18 free fermions in a polyomino of 13 squares

· · A · ·
· B C · ·
D E F · ·
G H I J K
L M · · ·

A to M are unit squares. Spinless fermions fill the lowest 18 levels λₙ of the continuum −∇² in their union, which has hard walls. Bound each level and the total energy. How evenly do they spread?

Bounds are rounded outwards (lower ones down, upper ones up). Gaps and percentages come from the printed bounds.

With area 13, the Li–Yau bound on the sum is 2π×18²/13 ≥ 156.5. Cutting the region into rectangles, and freeing each side that isn't entirely wall, lowers every level. A rectangle's levels are π² times the sum of (half-waves/length)² along x and y:

piece | size | hard on | levels/π²
ACF | 1×3 | right, top | (1/2)² + (1/6)² = 5/18; (1/2)² + (1/2)² = 1/2; (1/2)² + (5/6)² = 17/18; (1/2)² + (7/6)² = 29/18; too high: (3/2)² + (1/6)² = 41/18
B | 1×1 | left, top | (1/2)² + (1/2)² = 1/2; too high: (1/2)² + (3/2)² = 5/2
DEGHLM | 2×3 | left, bottom | (1/4)² + (1/6)² = 13/144; (1/4)² + (1/2)² = 5/16; (3/4)² + (1/6)² = 85/144; (1/4)² + (5/6)² = 109/144; (3/4)² + (1/2)² = 13/16; (3/4)² + (5/6)² = 181/144; (1/4)² + (7/6)² = 205/144; (5/4)² + (1/6)² = 229/144; (5/4)² + (1/2)² = 29/16; too high: (3/4)² + (7/6)² = 277/144
I | 1×1 | bottom | 0 + (1/2)² = 1/4; 1 + (1/2)² = 5/4; too high: 0 + (3/2)² = 9/4
JK | 2×1 | right, bottom, top | (1/4)² + 1 = 17/16; (3/4)² + 1 = 25/16; too high: (5/4)² + 1 = 41/16

Hard partitions raise every level:

piece | size | levels/π²
ACFI | 1×4 | 1 + (1/4)² = 17/16; 1 + (1/2)² = 5/4; 1 + (3/4)² = 25/16; 1 + 1 = 2; 1 + (5/4)² = 41/16; too high: 1 + (3/2)² = 13/4
B | 1×1 | 1 + 1 = 2; too high: 1 + 2² = 5
DEGHLM | 2×3 | (1/2)² + (1/3)² = 13/36; (1/2)² + (2/3)² = 25/36; 1 + (1/3)² = 10/9; (1/2)² + 1 = 5/4; 1 + (2/3)² = 13/9; 1 + 1 = 2; (1/2)² + (4/3)² = 73/36; (3/2)² + (1/3)² = 85/36; (3/2)² + (2/3)² = 97/36; 1 + (4/3)² = 25/9; too high: (1/2)² + (5/3)² = 109/36
JK | 2×1 | (1/2)² + 1 = 5/4; 1 + 1 = 2; too high: (3/2)² + 1 = 13/4

Crouzeix–Raviart levels μₙ on triangles of diameter at most h give 1/λₙ ≤ 1/μₙ + (0.1893h)² (Liu). This proves λ₂₁ ≥ 27.1, which lets the Lehmann–Goerisch method turn 20 piecewise polynomial Ritz functions into lower bounds. Level by level, there are four lower bounds and two upper ones:

n | ≥ cut | ≥ enclosing 5×5 box | ≥ Liu | ≥ Lehmann | ≤ Ritz | ≤ partitioned
1 | 0.89 | 0.78 | 2.25 | 2.2784 | 2.2785 | 3.57
2 | 2.46 | 1.97 | 4.26 | 4.2905 | 4.2906 | 6.86
3 | 2.74 | 1.97 | 6.36 | 6.4364 | 6.4365 | 10.49
4 | 3.08 | 3.15 | 6.75 | 6.8148 | 6.8149 | 10.97
5 | 4.93 | 3.94 | 9.81 | 9.9277 | 9.9278 | 12.34
6 | 4.93 | 3.94 | 10.11 | 10.2567 | 10.2568 | 12.34
7 | 5.82 | 5.13 | 10.99 | 11.1176 | 11.1177 | 12.34
8 | 7.47 | 5.13 | 12.48 | 12.6476 | 12.6477 | 14.26
9 | 8.01 | 6.71 | 12.81 | 12.9606 | 12.9608 | 15.43
10 | 9.32 | 6.71 | 13.33 | 13.5298 | 13.5300 | 19.74
11 | 10.48 | 7.10 | 15.70 | 15.9599 | 15.9601 | 19.74
12 | 12.33 | 7.89 | 16.19 | 16.4455 | 16.4457 | 19.74
13 | 12.40 | 7.89 | 18.19 | 18.5330 | 18.5334 | 19.74
14 | 14.05 | 9.86 | 18.93 | 19.2668 | 19.2674 | 20.02
15 | 15.42 | 9.86 | 19.35 | 19.7391 | 19.7393 | 23.31
16 | 15.69 | 10.26 | 20.53 | 20.9268 | 20.9276 | 25.30
17 | 15.90 | 10.26 | 22.41 | 22.9075 | 22.9100 | 26.60
18 | 17.88 | 11.44 | 24.32 | 24.8723 | 24.8795 | 27.42

Below, bracketing sums the cut and partitioned columns, and the finer Liu row and the last row sum theirs. The other rows are separate runs. Rows with a polynomial degree use Lehmann–Goerisch and Ritz, on meshes that are plain or graded towards the re-entrant corners. Liu's totals are compared with the last upper bound.

method | size | total ≥ | total ≤ | gap/upper | time
bracketing | 5 and 4 pieces | 163 | 301 | 46% | –
Liu, h = 0.50 | 292 edges | 198.1 | – | 20% | 50 ms
Liu, h = 0.13 | 4912 edges | 244.7 | – | 1.7% | 0.6 s
degree 2 | 85 functions | no bound, as Ritz value 20 is 30.83 | 273.9 | – | 7 ms
degree 3 | 205 functions | 234 | 251 | 6.8% | 30 ms
degree 3, graded | 613 functions | 242.8 | 249.8 | 2.8% | 50 ms
degree 5, graded | 2921 functions | 248.911 | 248.925 | 0.0056% | 0.2 s

A uniform gas would have 1.38 particles per unit area. The trial determinant has these densities, uncertified:

   ·    · 0.95    ·    ·
   · 1.20 1.39    ·    ·
1.21 1.98 1.58    ·    ·
1.63 1.89 1.50 1.26 1.02
1.18 1.21    ·    ·    ·